A spin-1 Coulomb problem with Weyl spin–orbit coupling

In effective atomic units, H = ½p² + S·p − 1/r, with spin-1 matrices S. Enclose E, the lowest level with total angular momentum J = 2, in the 3D continuum.

Bounds are rounded outwards (lower ones down, upper ones up), and each ε up to which W ≥ 0 is proved is rounded down. Gaps and percentages come from the printed numbers.

Without the attraction, H₀ has the lowest band ½p² − √(p_x² + p_y² + p_z²). Its minimum is at |p| = 1, where the energy is E₀ = −1²/2 = −0.5.

Absorbing the coupling into a matrix gauge field costs at most (1 + 1)/2, so the diamagnetic inequality gives E ≥ −0.5 − 1 = −1.5. Giving 0.165p² to the attraction puts its lowest level in this sector, n = 2, at −0.125/0.33. Then the band of H₀ − 0.165p² starts at −1²/1.34 = −50/67. Together, E ≥ −1.1251. From above, the trial function r e^(−λr) with nℓ = 2p has ⟨H⟩ = 0.5λ² − 0.5λ, and λ = 0.5 gives E ≤ −0.125.

To prove E ≥ ε, show that H − ε has no negative eigenvalue. For a share t of the kinetic energy, write H − ε = [t(p² + λ²)/2 − 1/r] + W. The bracket is diagonal in the Sturmians, which are Coulomb functions with the common exponent λ and ⟨1/r⟩ = 1, here times i^ℓ. Its entries are tλn − 1, with n = radial nodes + ℓ + 1, so only the first few are negative. If W ≥ 0, then W ≥ WP(PWP)⁻¹PW for any projector P (Aronszajn), and with P on a few Sturmians that leaves a finite matrix. For one function φ, with w = ⟨s, Wφ⟩ on each Sturmian s, the determinant changes sign, so that one negative eigenvalue is lifted, if ⟨φ, Wφ⟩ + Σw²/(tλn − 1) < 0. Sturmians left out of a table have w = 0.

Take t = 0.302, λ = 1.3 and ε = −0.978. Then the band of H₀ − 0.151p² starts at −1²/1.396 = −250/349. That is at least ε + tλ²/2 = −0.72281, so W ≥ 0. For the single Sturmian φ with nℓ = 2p,
  Wφ = [1.8148/r + 0.133 + S·p]φ.
The table has each operator's element between s and φ at λ = 1. By scaling, w is their sum with the weights 0.133/1.3 ≈ 0.10231 and 1, plus 1.8148 for s = φ.
s (nℓ) | overlap | S·p | w | tλn − 1 | w²/(tλn − 1)
2p | 2 | 0 | 2.0194 | −0.2148 | −18.985
3p | −1 | 0 | −0.10231 | 0.1778 | 0.058871
3d | 0 | −√3 | −1.7321 | 0.1778 | 16.874
The last column and ⟨φ, Wφ⟩ = 2.0194 add up to −0.033 < 0. That lifts the bracket's only negative entry, so E ≥ −0.978.

A mixture φ = Σ c·s does better, at t = 0.27, λ = 1.3 and ε = −0.944. Then the band of H₀ − 0.135p² starts at −1²/1.46 = −50/73. That covers ε + tλ²/2 = −0.71585. With ⟨X⟩ for ⟨s, Xφ⟩ at λ = 1.3,
  w = ⟨s, Wφ⟩ = 0.949·n·c + 0.099⟨1⟩ + ⟨S·p⟩.
s (nℓ) | c | ⟨1⟩ | ⟨S·p⟩ | w | tλn − 1 | w²/(tλn − 1)
2p | 4 | 6.1538 | −3.4641 | 4.7371 | −0.298 | −75.302
3p | 0 | −3.0769 | 0 | −0.30461 | 0.053 | 1.7507
3d | 2 | 4.6154 | −6.9282 | −0.77728 | 0.053 | 11.399
4p | 0 | 0 | 1.0954 | 1.0954 | 0.404 | 2.9701
4d | 0 | −1.8842 | 0 | −0.18654 | 0.404 | 0.0861
4f | 0 | 0 | −4.0988 | −4.0988 | 0.404 | 41.585
Here Σ cw = 17.39 and the last column sums to −17.51. Their total is negative, so E ≥ −0.944.

Now P takes all Sturmians with n ≤ N. The upper bound is Rayleigh–Ritz's in the same shells, with its own λ, and both are checked in interval arithmetic.
N | functions | λ | t | lower | upper | gap/binding | seconds, given λ
2 | 1 | 1.4 | 0.281 | −0.971 | −0.12 | 2.3 | 0.008
3 | 3 | 1.4 | 0.254 | −0.920 | −0.63 | 0.77 | 0.009
4 | 6 | 1.3 | 0.257 | −0.891 | −0.854 | 0.098 | 0.009
6 | 12 | 1.3 | 0.25 | −0.8790 | −0.8758 | 0.0085 | 0.007
8 | 18 | 1.3 | 0.249 | −0.877890 | −0.87766 | 6.1e-4 | 0.01
11 | 27 | 1.3 | 0.249 | −0.8778077 | −0.8778036 | 1.1e-5 | 0.01
15 | 39 | 1.3 | 0.24 | −0.877806250 | −0.877806233 | 4.5e-8 | 0.01
The binding energy obeys 0.377806233 ≤ E₀ − E ≤ 0.377806250, and relative gaps use its lower end. The earlier lower bounds fall short of the best upper one by 165% (diamagnetic inequality), 65% (shared kinetic energy), 27% (one-function projection) and 18% (mixture).

Perturbation theory from −1/8 adds −1.5 (ℓ = 2) at second order. Its total, −1.625, is below the best lower bound by 198% of the binding energy.

At N = 11 and λ = 1.3, a small t leaves more Sturmians with tλn < 1, and a large t makes W ≥ 0 fail sooner:
t | 1/(tλ) | W ≥ 0 is proved up to ε = | lower
0.02 | 38.5 | −0.5272 | none found
0.06 | 12.8 | −0.5827 | none found
0.1 | 7.69 | −0.6401 | −0.877835
0.249 | 3.09 | −0.8762 | −0.8778077
0.49 | 1.57 | −1.3945 | −1.395

The best Ritz function's moments (uncertified), with the first trial's in brackets, are ⟨1/r⟩ ≈ 0.485 (0.250), ⟨r⟩ ≈ 2.43 (5.00) and ⟨S·p⟩ ≈ −1.27 (0). The weights of ℓ = 1, 2 and 3 are 0.3669, 0.4788 and 0.1543.

Varying a factor on the coupling:
factor | E₀ | binding at least | at most
0.3 | −0.045 | 0.18222 | 0.18224
0.7 | −0.245 | 0.29510 | 0.29511
1 | −0.5 | 0.37780 | 0.37781
1.4 | −0.98 | 0.48358 | 0.48359

The sector's lowest level of H + gS·p is concave in g, and its slope is the mean ⟨S·p⟩. So the chords between lower bounds at ±g and E ≤ −0.877806233 enclose that mean.
g | lower at g | lower at −g | mean ≥ | ≤
0.3 | −1.302604499 | −0.540103126 | −1.42 | −1.12
0.03 | −0.916366070 | −0.840116966 | −1.286 | −1.256
0.003 | −0.881623057 | −0.873998146 | −1.2723 | −1.2693